4-state Potts model on the honeycomb lattice, with J₁, J₂, J₃ and J₄

The infinite honeycomb lattice consists of the integer points (x, y) with x − y not divisible by 3, with metric R² = x² + xy + y². Each site has one of 4 colours s, and H = Σ J δ(sᵢ, sⱼ), counting each pair once, with couplings labelled by symmetry class.

class | R² | example | pairs per site
1 | 1 | (1,0) to (0,1) | 3/2
2 | 3 | (2,0) to (0,1) | 3
3 | 4 | (−1,0) to (1,0) | 3/2
4 | 7 | (−2,0) to (0,1) | 3

Bound the ground-state energy per site, E₀, for (J₁, J₂, J₃, J₄) = (−12, 1, 5, 1), (5, 3, 1, −1), (−4, −1, 1, 1), (20, 20, 17, 5), (−6, 6, 1, 1) and (3, 2, 2, 2).

With spatial averages P = ⟨δ(sᵢ, sⱼ)⟩, the energy per site is E = (3/2)J₁P₁ + 3J₂P₂ + (3/2)J₃P₃ + 3J₄P₄. An inequality that holds in every state of a small cluster can be averaged over all the cluster's symmetry images. That makes it a linear constraint on these moments in any configuration, periodic or not. Below, a, b, c, … are the values on a cluster's sites, in order, and brackets give the classes of their pairs. Each step adds a constraint that the last optimum violates, and minimizes E again. The steps were picked from a wider search, with the final certificate known.

For (−12, 1, 5, 1), E = −18P₁ + 3P₂ + (15/2)P₃ + 3P₄. Term by term, E ≥ −18 at the moments (P₁, P₂, P₃, P₄) = (1, 0, 0, 0).
On the triangle a (1,0), b (2,0), c (0,1) [ab, ac in class 1; bc in 2], weights −1, 1, 1 give ⟨Σ N²⟩ = 3 − 4P₁ + 2P₂ ≥ 1, or L₁ = 1 − 2P₁ + P₂ ≥ 0. Here N is the total weight of the sites of one colour, and 4 integers with a given sum have the least Σ N² when as equal as possible. It was −1 at the last optimum; now linear programming gives E ≥ −15 at (1, 1, 0, 0).
On the right triangle a (−1,0), b (1,0), c (0,1) [bc in 1; ac in 2; ab in 3], weights 1, 1, −1 give ⟨Σ N²⟩ = 3 − 2P₁ − 2P₂ + 2P₃ ≥ 1, or L₂ = 1 − P₁ − P₂ + P₃ ≥ 0. It was −1; now E ≥ −11 at (2/3, 1/3, 0, 0).
On a (0,−1), b (1,0), c (2,0), d (0,1) [bc, bd in 1; ab, cd in 2; ad in 3; ac in 4], weights 1, −1, 1, 1 give ⟨Σ N²⟩ = 4 − 4P₁ + 2P₃ + 2P₄ ≥ 1+1, or L₃ = 1 − 2P₁ + P₃ + P₄ ≥ 0. It was −1/3; now E ≥ −10 at (2/3, 1/3, 0, 1/3).
The certificate is E + 10 = 5L₁ + 2L₂ + 3L₃ + (5/2)P₃, in which no term is negative. From above, a search of periodic cells suggests colour 1 where x − y ≡ 1, 2 mod 9; colour 2 for 4, 5; otherwise colour 3 (6-site cell). Per cell 6 of 9, 6 of 18, 0 of 9 and 6 of 18 pairs are alike, which matches the optimum, so E₀ = −10.
Relative to the ordering energy (a uniformly random configuration’s energy minus this one’s), −9/8 + 10 = 71/8, the gap went 90%, 56%, 11%, 0, and dropping one constraint reopens it to 56% (L₁), 23% (L₂) or 11% (L₃). For general couplings the multipliers are (2J₂ − J₁ − 4J₄)/2 on L₁, (−J₁ − 4J₂ − 4J₄)/2 on L₂, 3J₄ on L₃ and (J₁ + 4J₂ + 3J₃ − 2J₄)/2 on P₃. Varying J₃ alone, the proof holds for J₃ ≥ 10/3.

For (5, 3, 1, −1), E = (15/2)P₁ + 9P₂ + (3/2)P₃ − 3P₄. With L₁ to L₃, E ≥ −3 at (0, 0, 0, 1).
On (1,0), (3,1), (0,2) [ac in 2; ab, bc in 4], weights 1, −1, 1 give ⟨Σ N²⟩ = 3 + 2P₂ − 4P₄ ≥ 1, or L₄ = 1 + P₂ − 2P₄ ≥ 0. It was −1; now E ≥ −3/2 at (0, 0, 0, 1/2).
On a (1,0), b (2,0), c (0,1), d (2,1), e (0,2) [ab, ac, bd, ce in 1; ad, ae, bc, de in 2; be, cd in 3], unit weights give ⟨Σ N²⟩ = 5 + 8P₁ + 8P₂ + 4P₃ ≥ 4+1+1+1, or L₅ = −1 + 4P₁ + 4P₂ + 2P₃ ≥ 0. It was −1; now E ≥ −3/4 at (0, 0, 1/2, 1/2).
On the regular hexagon a (1,0), b (2,0), c (0,1), d (2,1), e (0,2), f (1,2) [ab, ac, bd, ce, df, ef in 1; ad, ae, bc, bf, cf, de in 2; af, be, cd in 3], unit weights give ⟨Σ N²⟩ = 6 + 12P₁ + 12P₂ + 6P₃ ≥ 4+4+1+1, or L₆ = −2 + 6P₁ + 6P₂ + 3P₃ ≥ 0. It was −1/2; now E ≥ −1/2 at (0, 0, 2/3, 1/2).
On (−1,0), (1,0), (0,2) [bc in 2; ab in 3; ac in 4], weights −1, 1, 1 give ⟨Σ N²⟩ = 3 + 2P₂ − 2P₃ − 2P₄ ≥ 1, or L₇ = 1 + P₂ − P₃ − P₄ ≥ 0. It was −1/6; now E ≥ −1/5 at (0, 1/15, 8/15, 8/15).
On a (1,−1), b (1,0), c (2,0), d (−1,1), e (0,2) [ab, bc in 1; ac, bd, be, de in 2; ad, ce in 3; ae, cd in 4], weights 1, 1, 1, −1, −1 give ⟨Σ N²⟩ = 5 + 4P₁ − 4P₃ − 4P₄ ≥ 1, or L₈ = 1 + P₁ − P₃ − P₄ ≥ 0. It was −1/15; now E ≥ −1/6 at (1/27, 1/27, 14/27, 14/27).
On a (1,0), b (0,1), c (3,1), d (0,2) [ab, bd in 1; ad in 2; ac, cd in 4; bc in a further class 5, with R² = 9], weights 1, 1, −1, 1 give ⟨Σ N²⟩ = 4 + 4P₁ + 2P₂ − 4P₄ − 2P₅ ≥ 1+1, or 1 + 2P₁ + P₂ − 2P₄ − P₅ ≥ 0. On a (1,−1), b (−1,0), c (2,0), d (0,2) [ab, ac in 2; cd in 3; ad, bd in 4; bc in 5], weights 1, 1, 1, −1 give ⟨Σ N²⟩ = 4 + 4P₂ − 2P₃ − 4P₄ + 2P₅ ≥ 1+1, or 1 + 2P₂ − P₃ − 2P₄ + P₅ ≥ 0. Adding these two cancels P₅ and leaves L₉ = 2 + 2P₁ + 3P₂ − P₃ − 4P₄ ≥ 0. It was −11/27; now E ≥ 0 at (0, 0, 2/3, 1/3).
The certificate is E = (3/4)L₆ + (3/4)L₉ + (3/2)P₁ + (9/4)P₂. Take colour 1 where 4x − y ≡ 1, 11 mod 12; colour 2 for 5, 7; colour 3 for 8, 10; otherwise colour 4 (8-site cell). Per cell 0 of 12, 0 of 24, 8 of 12 and 8 of 24 pairs are alike, which matches the optimum, so E₀ = 0.
Relative to the ordering energy, 15/4, the gap went 80%, 40%, 20%, 13%, 5.3%, 4.4%, 0, and dropping one constraint reopens it to 10% (L₆) or 4.4% (L₉). For general couplings the multipliers are (2J₃ − J₄)/4 on L₆, −3J₄/4 on L₉, (3J₁ − 6J₃ + 6J₄)/2 on P₁ and (12J₂ − 12J₃ + 15J₄)/4 on P₂. Varying J₃ alone, the proof holds for −1/2 ≤ J₃ ≤ 3/2.

For (−4, −1, 1, 1), E = −6P₁ − 3P₂ + (3/2)P₃ + 3P₄. With L₁ to L₉, E ≥ −15/2 at (1, 1, 1, 0).
On (0,−1), (1,0), (2,0) [bc in 1; ab in 2; ac in 4], weights 1, −1, 1 give ⟨Σ N²⟩ = 3 − 2P₁ − 2P₂ + 2P₄ ≥ 1, or L₁₀ = 1 − P₁ − P₂ + P₄ ≥ 0. It was −1; now E ≥ −39/8 at (3/4, 1/2, 1/4, 1/4).
On a (1,−1), b (1,0), c (2,0), d (−1,1), e (0,1), f (0,2) [ab, bc, be, de, ef in 1; ac, ae, bd, bf, ce, df in 2; ad, cf in 3; af, cd in 4], weights 1, −1, 1, 1, −1, 1 give ⟨Σ N²⟩ = 6 − 6P₁ − 4P₂ + 4P₃ + 4P₄ ≥ 1+1, or L₁₁ = 2 − 3P₁ − 2P₂ + 2P₃ + 2P₄ ≥ 0. It was −1/4; now E ≥ −24/5 at (4/5, 3/5, 2/5, 2/5).
On the centred triangle a (−1,0), b (2,0), c (0,1), d (−1,3) [ac, bc, cd in 2; ab, ad, bd in 5], weights 1, 1, −1, 1 give ⟨Σ N²⟩ = 4 − 6P₂ + 6P₅ ≥ 1+1, or 1 − 3P₂ + 3P₅ ≥ 0. On a (1,0), b (0,1), c (2,1), d (3,1), e (0,2) [ab, be, cd in 1; ac, ae, ce in 2; bc in 3; ad, de in 4; bd in 5], weights 1, −1, −1, 1, 1 give ⟨Σ N²⟩ = 5 − 6P₁ − 2P₂ + 2P₃ + 4P₄ − 2P₅ ≥ 1, or 2 − 3P₁ − P₂ + P₃ + 2P₄ − P₅ ≥ 0. Adding these two with weights 1 and 3 cancels P₅ and leaves L₁₂ = 7 − 9P₁ − 6P₂ + 3P₃ + 6P₄ ≥ 0. It was −1/5; now E ≥ −19/4 at (5/6, 2/3, 1/2, 1/2).
The certificate is E + 19/4 = (3/4)L₁ + (3/4)L₂ + (3/2)L₁₀ + (1/4)L₁₂. Take colour 1 where x − y ≡ 1, 2, 4, 5 mod 12; otherwise colour 2 (8-site cell). Per cell 10 of 12, 16 of 24, 6 of 12 and 12 of 24 pairs are alike, which matches the optimum, so E₀ = −19/4.
Relative to the ordering energy, −9/8 + 19/4 = 29/8, the gap went 76%, 3.4%, 1.4%, 0, and dropping one constraint reopens it to 6.9% (L₁), 6.9% (L₂), 6.9% (L₁₀) or 1.4% (L₁₂). As P₁ = 5/6 − (1/2)L₁ − (1/2)L₂ − L₁₀ + (1/6)L₁₂, any configuration within ε of E₀ has 5/6 − (2/3)ε ≤ P₁ ≤ 5/6 + (2/3)ε.

For (20, 20, 17, 5), E = 30P₁ + 60P₂ + (51/2)P₃ + 15P₄. With L₁ to L₁₂, E ≥ 10 at (1/3, 0, 0, 0).
On the sites of L₈, unit weights give ⟨Σ N²⟩ = 5 + 4P₁ + 8P₂ + 4P₃ + 4P₄ ≥ 4+1+1+1, or L₁₃ = −1 + 2P₁ + 4P₂ + 2P₃ + 2P₄ ≥ 0. It was −1/3; now E ≥ 25/2 at (1/3, 0, 0, 1/6).
The certificate is E − 25/2 = (5/2)L₆ + (15/2)L₁₃ + 15P₂ + 3P₃. Take colour 1 where 7x − y ≡ 1, 2, 5, 22 mod 24; colour 2 for 4, 7, 8, 11; colour 3 for 10, 13, 14, 17; otherwise colour 4 (16-site cell). Per cell 8 of 24, 0 of 48, 0 of 24 and 8 of 48 pairs are alike, which matches the optimum, so E₀ = 25/2.
Relative to the ordering energy, 261/8 − 25/2 = 161/8, the gap went 12%, 0, and dropping one constraint reopens it to 6.2% (L₆) or 12% (L₁₃). The simpler choice of colour 1 where 7x − y ≡ 1, 2, 5 mod 21; colour 2 for 16, 19, 20; colour 3 for 10, 13, 14, 17; otherwise colour 4 (14-site cell) has moments (2/7, 0, 2/21, 5/21), so the certificate's nonzero terms are L₁₃ = 5/21 and P₃ = 2/21, and it lies (15/2)·(5/21) + 3·(2/21) = 29/14 above the lower bound.

For (−6, 6, 1, 1), E = −9P₁ + 18P₂ + (3/2)P₃ + 3P₄. With L₁ to L₁₃, E ≥ −9/2 at (1/2, 0, 0, 0).
On the centred triangle a (1,−1), b (1,0), c (2,0), d (0,1) [ab, bc, bd in 1; ac, ad, cd in 2], weights 1, −1, 1, 1 give ⟨Σ N²⟩ = 4 − 6P₁ + 6P₂ ≥ 1+1, or L₁₄ = 1 − 3P₁ + 3P₂ ≥ 0. It was −1/2; now E ≥ −11/4 at (1/3, 0, 1/6, 0).
On a (0,−1), b (1,−1), c (−1,0), d (1,0), e (2,0), f (−1,1), g (0,1), k (2,1), l (0,2), m (1,2), with [ab] for δ(a, b), add these lines, whose means follow the arrows:
  2([bd] + [de] + [fg] + [gl]) − 2([ac] + [km]) → 4P₁
  4([be] + [fl]) + 2([af] + [bc] + [bg] + [df] + [dl] + [eg] + [em] + [kl]) + [ad] + [cg] + [dk] + [gm] → 28P₂
  4([bf] + [el]) → 8P₃
  4([bl] + [ef]) + 2([ae] + [bk] + [cl] + [fm]) → 16P₄
Over 4¹⁰ states the least sum is 4, so L₁₅ = −1 + P₁ + 7P₂ + 2P₃ + 4P₄ ≥ 0. It was −1/3; now E ≥ −5/2 at (1/3, 0, 0, 1/6).
The certificate is E + 5/2 = (13/4)L₁₄ + (3/4)L₁₅ + 3P₂. Take colour 1 where y ≡ 0 mod 4; colour 2 for 3; colour 3 for 2; otherwise colour 4 (8-site cell). Per cell 4 of 12, 0 of 24, 4 of 12 and 0 of 24 pairs are alike, and the moments are (1/3, 0, 1/3, 0), so E₀ = −5/2.
Relative to the ordering energy, 27/8 + 5/2 = 47/8, the gap went 34%, 4.3%, 0, and dropping one constraint reopens it to 28% (L₁₄) or 4.3% (L₁₅). The simpler choice of colour 1 where x − y ≡ 1, 2 mod 9; colour 2 for 4, 5; otherwise colour 3 (6-site cell) has moments (2/3, 1/3, 0, 1/3), so the certificate's nonzero terms are L₁₅ = 10/3 and P₂ = 1/3, and it lies (3/4)·(10/3) + 3·(1/3) = 7/2 above the lower bound.

For (3, 2, 2, 2), E = (9/2)P₁ + 6P₂ + 3P₃ + 6P₄. With L₁ to L₁₅, E ≥ 7/4 at (1/6, 1/18, 2/9, 0).
On a (0,−1), b (1,0), c (2,0), d (−1,1), e (0,1) [bc, be, de in 1; ab, ad, bd, ce in 2; ae in 3; ac, cd in 4], unit weights give ⟨Σ N²⟩ = 5 + 6P₁ + 8P₂ + 2P₃ + 4P₄ ≥ 4+1+1+1, or L₁₆ = −1 + 3P₁ + 4P₂ + P₃ + 2P₄ ≥ 0. It was −1/18, but (1/6, 1/12, 1/6, 0) still reaches 7/4.
On the sites of L₁₁, unit weights give ⟨Σ N²⟩ = 6 + 10P₁ + 12P₂ + 4P₃ + 4P₄ ≥ 4+4+1+1, or L₁₇ = −2 + 5P₁ + 6P₂ + 2P₃ + 2P₄ ≥ 0. It was −1/3; now E ≥ 15/8 at (1/4, 1/8, 0, 0).
On (1,0), (3,1), (0,4) [ab in 4; bc in 5; ac in a further class 7, with R² = 13], weights 1, 1, −1 give ⟨Σ N²⟩ = 3 + 2P₄ − 2P₅ − 2P₇ ≥ 1, or 1 + P₄ − P₅ − P₇ ≥ 0. On a (1,−1), b (−1,0), c (1,0), d (2,0), e (−1,1), f (0,2) [ac, be, cd in 1; ab, ad, ce, cf, ef in 2; ae, bc, df in 3; af, bf, de in 4; bd in 5], unit weights give ⟨Σ N²⟩ = 6 + 6P₁ + 10P₂ + 6P₃ + 6P₄ + 2P₅ ≥ 4+4+1+1, or −2 + 3P₁ + 5P₂ + 3P₃ + 3P₄ + P₅ ≥ 0. On a (1,−1), b (−1,0), c (1,0), d (0,1), e (2,1), f (0,2) [ac, cd, df in 1; ab, ad, bd, ce, cf, ef in 2; bc, de in 3; ae, af, bf in 4; be in 7], unit weights give ⟨Σ N²⟩ = 6 + 6P₁ + 12P₂ + 4P₃ + 6P₄ + 2P₇ ≥ 4+4+1+1, or −2 + 3P₁ + 6P₂ + 2P₃ + 3P₄ + P₇ ≥ 0. Adding these three cancels P₅ and P₇ and leaves L₁₈ = −3 + 6P₁ + 11P₂ + 5P₃ + 7P₄ ≥ 0. It was −1/8; now E ≥ 36/19 at (4/19, 3/19, 0, 0).
The certificate is E − 36/19 = (27/38)L₁₇ + (3/19)L₁₈ + (15/19)P₃ + (66/19)P₄. Take colour 1 where x − y ≡ 1 mod 6; colour 2 for 4; colour 3 for 2; otherwise colour 4 (4-site cell). Per cell 0 of 6, 4 of 12, 0 of 6 and 0 of 12 pairs are alike, and the moments are (0, 1/3, 0, 0), so 36/19 ≤ E₀ ≤ 2. The gap, (3/19)·(2/3) = 2/19, comes from L₁₈ = 2/3. The search did not close it.
Relative to the ordering energy, 39/8 − 2 = 23/8, the gap went 8.7%, 8.7%, 4.3%, 3.7%, and dropping one constraint widens it to 7.0% (L₁₇) or 4.3% (L₁₈). The simpler choice of colour 1 where x − y ≡ 2 mod 3; otherwise colour 2 (2-site cell) has moments (0, 1, 0, 0), so the certificate's nonzero terms are L₁₇ = 4 and L₁₈ = 8, and it lies (27/38)·4 + (3/19)·8 = 78/19 above the lower bound.

The searches whose results were kept took 0.8 s.